A sum of squares for two coupled anharmonic coordinates

A particle in two dimensions has H = −∇² + V with V = 9x⁴ + y⁴ + 2x²y + x²/4 + 9y² (ħ²/2m = 1). E₀ is its lowest energy. Enclose E₀ between a sum of squares and a Gaussian.

Bounds are rounded outwards (lower ones down, upper ones up). Gaps and percentages come from the rounded numbers as printed.

For any real vector field W, H = ΣAᵢ†Aᵢ + U with Aᵢ = ∂ᵢ + Wᵢ and U = V + div W − |W|². So E₀ ≥ min U.

W = (5x/2, 5y/2) has div W = 5 and |W|² = 25x²/4 + 25y²/4, so
  U = 9x⁴ + y⁴ + 2x²y − 6x² + 11y²/4 + 5
    = 9(x² − y²/9 + y/9 − 1/3)² + (8/9)(y² + y/8 + 3/64)² + 2x²y² + (15/8)(y + 7/40)² + 1261/320
and E₀ ≥ 1261/320 > 3.94.

W = (2x, 3y) has div W = 5 and |W|² = 4x² + 9y², so
  U = 9x⁴ + y⁴ + 2x²y − 15x²/4 + 5
    = 9(x² + y/9 − 5/24)² + (y² − 1/4)² + (7/18)(y + 15/28)² + 1987/448
and E₀ ≥ 1987/448 > 4.43.

W = (2x, 3y + 1/12) has div W = 5 and |W|² = 4x² + 9y² + y/2 + 1/144, so
  U = 9x⁴ + y⁴ + 2x²y − 15x²/4 − y/2 + 719/144
    = 9(x² + y/9 − 5/24)² + (y² − 1/6)² + (2/9)(y − 3/16)² + 5261/1152
and E₀ ≥ 5261/1152 > 4.56.

Upper bound. Let ψ² be Gaussian with variances (α, β) and mean (0, y₀), so that its kinetic energy is 1/(4α) + 1/(4β). Here ⟨V⟩ = 27α² + y₀⁴ + 6y₀²β + 3β² + 2y₀α + α/4 + 9y₀² + 9β. With α = 1/6, β = 1/6 and y₀ = 0, E₀ ≤ (3/2 + 3/2) + (3/4 + 1/12 + 1/24 + 3/2) = 43/8 < 5.38.

So 4.56 ≤ E₀ ≤ 5.38, a gap of 15% of the zero-point energy. Numerically (uncertified) E₀ ≈ 5.323. On the same scale the lower bounds 3.94, 4.43 and 4.56 miss it by 26%, 17% and 14%, and the upper by 1.1%.